Casimir bounds for Mn₃Cu₃ as a triangle with a dangling site on each vertex

Sites 1, 2, 3 are Mn²⁺ (s = 5/2); sites 4, 5, 6 are Cu²⁺ (s = 1/2). H = Σ J Sᵢ·Sⱼ over 6 bonds (model values, cm⁻¹):
J = 30 on 1–4, 2–5, 3–6
J = 6 on 1–2, 1–3, 2–3
Bound E₀, the lowest of its 1728 energies, by splitting H into solvable pieces.

Bounds are rounded outwards (lower ones down, upper ones up). Gaps, the slack and its shares come from the printed numbers.

If H is a sum of pieces, E₀ is at least the sum of their lowest eigenvalues. S(A) sums the spins on the sites A, so S(A)² = Σ s(s+1) + 2Σ Sᵢ·Sⱼ. Two such spins of sizes a and b, coupled to c (written a ⊗ b → c), have S(A)·S(B) = [c(c+1) − a(a+1) − b(b+1)]/2. Images are under the 6 symmetries generated by (2 3)(5 6) and (1 2)(4 5).

Minimizing each bond, E₀ ≥ −3×6×(5/2)×(5/2 + 1) − 3×30×(1/2)×(5/2 + 1) = −315. That would need S₁·S(2,3,4) = −2×8.75 − 1.75 = −19.25, below its minimum −16.25.

A star is a site with some of its neighbours. A linear program shares the couplings among stars:
  3 S₁·S(2,3,4) ≥ −3×(5/2)×(11/2 + 1) = −48.75; likewise S₂·S(1,3,5) and S₃·S(1,2,6)
  27 S₁·S₄ ≥ −27×(1/2)×(5/2 + 1) = −47.25; likewise S₂·S₅ and S₃·S₆
Pairs in several pieces get their full J: 2×3 = 6 on 1–2; 27 + 3 = 30 on 1–4 (and pairs equivalent by symmetry). So E₀ ≥ −3×48.75 − 3×47.25 = −288. No weights do better: ⟨Sᵢ·Sⱼ⟩ = −7.25 on 1–2, 1–3, 2–3; −1.75 on 1–4, 2–5, 3–6 obeys all such inequalities at this energy. But it makes S(1,2,3)² = 26.25 + 2×(−3×7.25) = −17.25, below its minimum 0.75.

Adding triangles:
  3 S(1,2,3)² ≥ 3×(1/2)×(3/2) = 2.25
  30 S₁·S₄ ≥ −30×(1/2)×(5/2 + 1) = −52.5; likewise S₂·S₅ and S₃·S₆
Subtract the squares' s(s+1) terms, 9×8.75 = 78.75. So E₀ ≥ 2.25 − 3×52.5 − 78.75 = −234.

S(A)², S(B)² and S(A)·S(B) commute, so mixed pieces are solvable too, bonded or not:
  0.9 S(1…5)² ≥ 0.9×(1/2)×(3/2) = 0.675; likewise S(1,2,3,4,6)² and S(1,2,3,5,6)²
  −S₄·S(2,3,5,6) + 0.1 S(2,3,5,6)² is least at 1/2 ⊗ 2 → 5/2: −1 + 0.1×6 = −0.4 [3 images]
  −2.8 S₄·S(2,3) + 0.2 S(2,3)² is least at 1/2 ⊗ 3 → 7/2: −2.8×1.5 + 0.2×12 = −1.8 [3 images]
  26 S₁·S₄ ≥ −26×(1/2)×(5/2 + 1) = −45.5; likewise S₂·S₅ and S₃·S₆
Pairs in several pieces get their full J: 3×1.8 + 0.4 + 0.2 = 6 on 1–2; 26 + 2×1.8 + 2×0.2 = 30 on 1–4; 2×1.8 + 0.2 − 1 − 2.8 = 0 on 1–5; 1.8 + 0.2 − 2×1 = 0 on 4–5 (and pairs equivalent by symmetry). Subtract the squares' s(s+1) terms, 9.9×8.75 + 6×0.75 = 91.125. So E₀ ≥ 3×0.675 − 3×0.4 − 3×1.8 − 3×45.5 − 91.125 = −232.2.

Any state's mean energy bounds E₀ from above. A collinear state with 2, 3, 4 down frustrates 2–3 and gives −5×37.5 + 37.5 = −150. In a coupled state Sᵢ acts as gᵢS(A) (projection theorem), with g = 1 at first. Joining A to B adds the energy K times the product S(A)·S(B), where K = Σ J gᵢgⱼ over the bonds between them:
  S₂ with S₅, 5/2 ⊗ 1/2 → 2: product (6 − 8.75 − 0.75)/2 = −1.75, K = 30, energy −52.5; g scales by (8.75 − 1.75)/6 = 7/6 and −1/6.
  S₁ with S₄, 5/2 ⊗ 1/2 → 2: product (6 − 8.75 − 0.75)/2 = −1.75, K = 30, energy −52.5; g scales by (8.75 − 1.75)/6 = 7/6 and −1/6.
  S(1,4) with S(2,5), 2 ⊗ 2 → 2: product (6 − 6 − 6)/2 = −3, K = 6×(7/6)×(7/6) = 49/6, energy −24.5; g scales by 1/2 and 1/2.
  S(1,2,4,5) with S₃, 2 ⊗ 5/2 → 1/2: product (0.75 − 6 − 8.75)/2 = −7, K = 2×6×(7/12) = 7, energy −49; g scales by (6 − 7)/0.75 = −4/3 and 7/3.
  S(1…5) with S₆, 1/2 ⊗ 1/2 → 0: product (0 − 0.75 − 0.75)/2 = −0.75, K = 30×(7/3) = 70, energy −52.5.
So E₀ ≤ −3×52.5 − 24.5 − 49 = −231, with S = 0.

method | certified E₀ | relative gap to −231.0983
6 bonds | ≥ −315.00 | 36%
+ 12 stars | ≥ −288.00 | 25%
+ 1 triangle | ≥ −234.00 | 1.3%
12 pieces as above | ≥ −232.20 | 0.48%
best mixed pieces found (<0.1 s) | ≥ −231.93 | 0.36%
SDP, ⟨O†O⟩ ≥ 0 for O linear in the spins (4 moments, <0.1 s) | ≥ −309.31 | 34%
SDP, O quadratic (21 moments, <0.1 s) | ≥ −231.1068 | 0.0037%
collinear | ≤ −150.00 | 35%
coupled | ≤ −231.00 | 0.043%
diagonalization (blocks ≤ 41, <0.1 s) | −231.0984 to −231.0983 | 0

Uncertified ⟨Sᵢ·Sⱼ⟩, averaged over images, in the ground state (coupled state in brackets): −4.09 (−4.08) on 1–2, −1.75 (−1.75) on 1–4. The last split's slack, −231.0983 + 232.2 = 1.1017, divides among its pieces by how far their means in that state (from unrounded correlations) exceed their minima:
piece | mean | minimum | share with images
−2.8 S₄·S(2,3) + 0.2 S(2,3)² | −1.462 | −1.8 | 92%
26 S₁·S₄ | −45.472 | −45.5 | 8%
−S₄·S(2,3,5,6) + 0.1 S(2,3,5,6)² | −0.3987 | −0.4 | <0.5%
0.9 S(1…5)² | 0.675 | 0.675 | 0%

Diagonalization finds S = 0 for the ground state. It puts other total spins, led by 1, above −223.48, so at least 7.6183 cm⁻¹ higher.